Casimir inequalities for a spin-(½, 1, ½) Heisenberg strip with three sites, two pentagons and two hexagons per cell

Each cell n ∈ ℤ has spins aₙ, bₙ and cₙ of lengths ½, 1 and ½ (ħ = 1), and

H = Σₙ [aₙ·cₙ + aₙ·bₙ₊₁ + bₙ·cₙ₊₁ + bₙ·bₙ₊₁ + cₙ·aₙ₊₂].

Bound the ground-state energy per cell, e, in exact rationals by adding angular momenta.

Bounds and percentage ranges are rounded outwards (lower ends down, upper ends up), but a fraction's decimal after ≈ is rounded to the nearest. The gap and percentages come from the printed bounds.

Averaged over n, let x = ⟨aₙ·cₙ⟩, y = ⟨aₙ·bₙ₊₁ + bₙ·cₙ₊₁⟩/2, z = ⟨bₙ·bₙ₊₁⟩ and u = ⟨cₙ·aₙ₊₂⟩, so that e = x + 2y + z + u. A block here is two groups of spins, with one coupling inside each and one between them. The pairs in a group of total length A add up to [A(A + 1) − Σs(s + 1)]/2, and groups of lengths A ≥ B have a scalar product in [−B(A + 1), AB]. A block's lowest level, averaged over its images under the lattice's symmetries, is a linear inequality on the means, and a linear program combines these.

Single bonds give x ≥ −3/4, y ≥ −1, z ≥ −2 and u ≥ −3/4, so e ≥ −3/4 − 2 − 2 − 3/4 = −11/2 = −5.5.

Blocks of three spins:
- a₁·(c₁ + b₂) ≥ −½×(3/2 + 1), so x + y ≥ −5/4 (the last optimum had −7/4).
- c₂·(b₁ + a₄) ≥ −½×(3/2 + 1), so y + u ≥ −5/4 (was −7/4).
- b₂·(b₁ + b₃) ≥ −1×(2 + 1), so z ≥ −3/2 (was −2).
Then e = (x + y) + (y + u) + z ≥ −5/4 − 5/4 − 3/2 = −4. An optimal point is x = −1/4, y = −1, z = −3/2, u = −1/4.

Blocks of four spins:
- c₂·(b₁ + a₂ + a₄) ≥ −½×(2 + 1), so x + y + u ≥ −3/2.
- b₂·(a₁ + b₁ + b₃) ≥ −1×(5/2 + 1), so y + 2z ≥ −7/2 (was −4).
- b₂·(a₁ + b₁ + c₃) ≥ −1×(2 + 1), so 2y + z ≥ −3 (was −7/2).
Then e = (x + y + u) + (1/3)(y + 2z) + (1/3)(2y + z) ≥ −3/2 − 7/6 − 1 = −11/3 ≈ −3.6667. An optimal point is x = −1/4, y = −5/6, z = −4/3, u = −5/12.

Blocks of five spins:
- b₂·(a₁ + b₁ + b₃ + c₃) ≥ −1×(3 + 1), so y + z ≥ −2 (was −13/6).
Then e = (x + y + u) + (y + z) ≥ −3/2 − 2 = −7/2 = −3.5. An optimal point is x = −3/4, y = −1/2, z = −3/2, u = −1/4. Such blocks of six gain nothing in x, y, z and u alone.

Bring in the uncoupled p = ⟨bₙ·aₙ₊₁ + cₙ·bₙ₊₁⟩/2, q = ⟨aₙ·aₙ₊₂ + cₙ·cₙ₊₂⟩/2 and r = ⟨bₙ·aₙ₊₃ + cₙ·bₙ₊₃⟩/2, which must cancel in the end:
- With a₂ + c₂ of length 0 or 1, 2 (a₂ + c₂)·(b₁ + b₃ + a₄) + 7 a₂·c₂ is at least 0 − 21/4 = −21/4 or −7 + 7/4 = −21/4, so 7x + 4y + 2u + 4p + 2q ≥ −21/4.
- With b₁ + a₂ + a₄ of length 0, 1 or 2, 4 c₂·(b₁ + a₂ + a₄) + b₁·a₂ + b₁·a₄ + a₂·a₄ is at least 0 − 7/4 = −7/4, −4 − 3/4 = −19/4 or −6 + 5/4 = −19/4, so 4x + 4y + 4u + p + q + r ≥ −19/4.
- With a₁ + b₂ of length ½ or 3/2, −3 a₃·(a₁ + b₂) + a₁·b₂ is at least −3/4 − 1 = −7/4 or −9/4 + 1/2 = −7/4, so y − 3p − 3q ≥ −7/4.
- With c₁ + a₃ of length 0 or 1, −b₂·(c₁ + a₃) + c₁·a₃ is at least 0 − 3/4 = −3/4 or −1 + 1/4 = −3/4, so u − 2p ≥ −3/4.
- With b₁ + a₂ of length ½ or 3/2, −3 a₄·(b₁ + a₂) + b₁·a₂ is at least −3/4 − 1 = −7/4 or −9/4 + 1/2 = −7/4, so p − 3q − 3r ≥ −7/4.
- b₁·a₄ ≤ ½×1, so r ≤ 1/2.
Then e = (1/59)(7x + 4y + 2u + 4p + 2q) + (13/59)(4x + 4y + 4u + p + q + r) + (y + z) + (3/59)(y − 3p − 3q) + (5/59)(u − 2p) + (2/59)(p − 3q − 3r) − (7/59)r ≥ −21/236 − 247/236 − 2 − 21/236 − 15/236 − 7/118 − 7/118 = −201/59 ≈ −3.4068. An optimal point is x = −113/236, y = −73/118, z = −163/118, u = −73/236, p = 13/59, q = 37/236, r = 1/2.

All two-group blocks of up to six among nine consecutive spins (ordered a₁, b₁, c₁, a₂, …), with 16 unknowns, give e ≥ −3.2017 from 16 inequalities, a separate certificate that is not printed. The uncoupled p, q and r were picked with hindsight, by trying subsets of the means in this program's certificate.

From above, take products of blocks in which two groups at full length are coupled to their least total spin. The projection theorem gives the moments, and a bond between blocks has their product. Periods of 1, 2 and 3 cells were searched.
- Single spins, repeated every two cells: point a₁, b₁, c₂ up and c₁, a₂, b₂ down. Then x = −1/4, y = (−2×1/2 + 2×1/2)/4 = 0, z = −1 and u = −1/4, so e ≤ −3/2 = −1.5.
- Pairs, repeated every two cells: couple a₁ with c₁ to a singlet, so that ⟨a₁·c₁⟩ = −3/4; likewise a₂ with c₂; point b₁ up and b₂ down. Then x = −3/4, y = 0, z = −1 and u = 0, so e ≤ −7/4 = −1.75.
- Up to five spins, repeated every three cells: couple a₁ + c₃ (spin 1) with b₂ to a singlet, so that, for example, ⟨a₁·b₂⟩ = −1; couple a₂ + b₄ + c₄ (spin 2) with a₃ + b₃ (spin 3/2) to total spin ½, pointing up, so that, for example, ⟨b₃·b₄⟩ = −3/2, ⟨a₂·a₃⟩ = −3/8, ⟨a₂·b₃⟩ = −3/4, ⟨bᶻ₄⟩ = 1/2, ⟨aᶻ₂⟩ = 1/4, ⟨aᶻ₃⟩ = −1/6 and ⟨bᶻ₃⟩ = −1/3; point c₂ down. Then x = (2×0 − 1/8)/3 = −1/24, y = (−2×1 − 3×3/4 − 1/4)/6 = −3/4, z = (2×0 − 3/2)/3 = −1/2 and u = (−1/24 + 2×0)/3 = −1/72, so e ≤ −37/18 ≈ −2.0556.

Numerically, weighted clusters of 11 spins certify e ≥ −3.170 (0.5 s for the best cluster tried), and a matrix-product state of bond dimension 32 certifies e ≤ −2.759 (2 s). The gap between the rational bounds −3.2017 (from all two-group blocks) and −37/18 is 1.15, about 42% of |e| ≈ 2.759. By the numerical bounds, the rational lower bound's own error is 2 to 39% of that gap.

The matrix-product state has x = −0.1688, y = −0.5887, z = −1.0549, u = −0.3587, p = −0.0064, q = 0.0883 and r = 0.3029 (uncertified). Its excess over −201/59, which includes its own error, is the sum of each inequality's slack times its multiplier:

inequality | slack | multiplier | product
7x + 4y + 2u + 4p + 2q ≥ −21/4 | 1.1472 | 1/59 | 0.0194
4x + 4y + 4u + p + q + r ≥ −19/4 | 0.6700 | 13/59 | 0.1476
y + z ≥ −2 | 0.3564 | 1 | 0.3564
y − 3p − 3q ≥ −7/4 | 0.9156 | 3/59 | 0.0466
u − 2p ≥ −3/4 | 0.4041 | 5/59 | 0.0342
p − 3q − 3r ≥ −7/4 | 0.5700 | 2/59 | 0.0193
r ≤ 1/2 | 0.1971 | 7/59 | 0.0234

These products, from the rounded means, add up to 0.6469.

With coupling J on the u bonds, e = x + 2y + z + Ju. Leaving out the uncoupled pairs, the inequalities above give:

J | optimal x, y, z, u | e ≥
0 to 1 | −3/4, −1/2, −3/2, −1/4 | −13/4 − (1/4)J
1 to 4 | −1/4, −1/2, −3/2, −3/4 | −11/4 − (3/4)J